Error bounds on the occupation of 10σ in HCCI

HCCI is linear, in the order H–C–C′–I along z. It has C–H = 1.07 Å, C–C′ = 1.21 Å and C′–I = 2.01 Å. Ĥ is the Coulomb Hamiltonian of 10 electrons (28 more are frozen) in 8 orbitals: 9σ² 3π⁴ 4π⁴ of Hartree–Fock (RHF) in def2-TZVP (whose core potential replaces a further 28 electrons, not counted in the labels), and the span of their 3 most occupied MP2 natural virtuals. Its rounded integrals define a finite-basis problem, not the continuum one. Energies are in mEh, with totals counted from E(RHF) = −372.921 Eh. The Fock levels are 9σ −579, 3π −461, 4π −366, 10σ 202 and 5π 280. Percentages are uncertified weights of vectors in excitations i → a of the RHF determinant (only the largest are listed).

ψ is the lowest of 326 ¹A₁ states (in C₂v), and A is the occupation of 10σ, the number of electrons in that orbital. Operators are projected on these states. Enclose ⟨A⟩ in ψ from the means E, a and standard deviations σ, Δ of Ĥ, A in trial states φ: configuration interaction truncated by excitation rank. A sharp floor under the second level may be used. Bounds are rounded outwards. Widths are taken from the printed bounds; other table entries, intermediate steps and diagnostics use unrounded values.

As an exception, ratios quoted in the text come from the printed numbers. Bounds on sin θ are rounded up, and the worst-case cos θ down.

The one-electron matrix of A has the rounded eigenvalues 0 (×7), 1. Filling the unrounded ones from either end with 5 pairs gives A₋ = 0 ≤ A ≤ A₊ = 2. The determinant is an eigenstate of A, with Δ = 0, and its σ² = 319² is 30% 3π² → 5π², 27% 3π 4π → 5π² and 15% 4π² → 5π². The second ¹A₁ level (73% 4π → 5π), rounded down, is β = 258. A verified Cholesky factorization of Ĥ − β plus a rank-one term proves that only ψ lies below it (this step needs the whole matrix, and is not timed below).

Write ψ = φ cos θ + χ sin θ, with χ ⊥ φ. Any admixture of levels above β adds to the spread of φ's energy, so (Temple, Eckart) tan θ ≤ σ/(β − E), which for CISD is 94.02/(258 + 80.7): at worst, sin θ = 0.2675 and cos θ = 0.9635. If B ⪰ 0 has mean b in φ, Cauchy–Schwarz gives ⟨B⟩ ≥ ⟨ψ|B|φ⟩²/b ≥ (b cos θ − Δ sin θ)²/b for a positive bracket (Weinhold). Here a = 0.024 and Δ = 0.2036. For B = A the bracket is 0.024×0.9635 − 0.2036×0.2675 = −0.031, which adds nothing to A₋. For B = 2 − A the bracket is 1.976×0.9635 − 0.2036×0.2675 = 1.849, so ⟨A⟩ ≤ 2 − 1.849²/1.976 ≈ 0.27.

The same steps for each trial state, with the milliseconds taken to find it, give:
φ | dimension | ms | E | σ | a | Δ | sin θ ≤ | lower | upper
RHF | 1 | <0.1 | 0.0 | 319 | 0.000 | 0 | 0.778 | A₋ | 1.21
CISD | 43 | 0.3 | −80.7 | 94.0 | 0.024 | 0.204 | 0.268 | A₋ | 0.27
CISDT | 127 | 1 | −81.1 | 90.2 | 0.025 | 0.205 | 0.258 | A₋ | 0.26
CISDTQ | 249 | 4 | −85.3 | 14.1 | 0.029 | 0.222 | 0.0410 | 0.013 | 0.051
CISDTQ5 | 308 | 5 | −85.3 | 11.8 | 0.029 | 0.222 | 0.0345 | 0.015 | 0.047

The width at CISDTQ5 is 109% of 0.0293, the distance from RHF's 0 to the uncertified true 0.0293.

Diagonalization (uncertified) gives E₀ = −85.40 and ⟨A⟩ = 0.0293, and locates the slack. For some of the trial states, the table compares the bound on sin θ that an exact E₀ would allow with the true value, and then shows what the error χ is made of and how much it changes ⟨A⟩:
φ | E − E₀ | Eckart's √((E − E₀)/(β − E₀)) | true sin θ | χ | cosine of χ and (A − a)φ | linear term, sin 2θ ⟨χ, Aφ⟩ | ⟨A⟩ − a
CISD | 4.7 | 0.12 | 0.053 | 83% quadruples | 0.13 | 0.0029 | 0.0048
CISDT | 4.3 | 0.12 | 0.050 | 92% quadruples | 0.12 | 0.0026 | 0.0043
CISDTQ | 0.074 | 0.015 | 0.0054 | 66% 6-fold excitations | 0.065 | 0.00016 | 0.00021
CISDTQ5 | 0.052 | 0.013 | 0.0044 | 98% 6-fold excitations | 0.054 | 0.00011 | 0.00015

At CISDT, the bound on sin θ is 5.2 times the truth: it allows for an error only 343 above E₀, while the root-mean-square excitation is 1800. For CISDT, (A − a)φ is 98% doubles and χ mainly quadruples, and taking the two as parallel overstates the linear term 8.3-fold.

With CISDTQ5's sin θ ≤ 0.0345, other observables are bounded too:
observable | range | RHF | a | Δ | lower | upper
quadrupole moment Θ_zz, ½Σq(3z² − r²) over all charges q, about the centre of nuclear charge (in ea₀²) | [−56, 51] | 8.2 | 8.1 | 13.8 | 7.0 | 9.1
dipole moment μ_z, Σqz over all charges q, about the centre of nuclear charge (in D) | [−29.1, 53.5] | −0.1 | −0.2 | 7.71 | −0.8 | 0.5

Varying C′–I, with new orbitals, CISDTQ5 gives:
C′–I | β − E | σ | sin θ ≤ | range | a | Δ | lower | upper
1.70 Å | 314 | 8.71 | 0.0278 | [0, 2] | 0.019 | 0.173 | 0.010 | 0.031
2.01 Å | 343 | 11.8 | 0.0345 | [0, 2] | 0.029 | 0.222 | 0.015 | 0.047
2.40 Å | 362 | 17.5 | 0.0483 | [0, 2] | 0.066 | 0.344 | 0.037 | 0.104
2.70 Å | 271 | 22.4 | 0.0823 | [0, 2] | 0.13 | 0.475 | 0.06 | 0.22
3.20 Å | 153 | 30.6 | 0.197 | [0, 2] | 0.31 | 0.708 | 0.08 | 0.64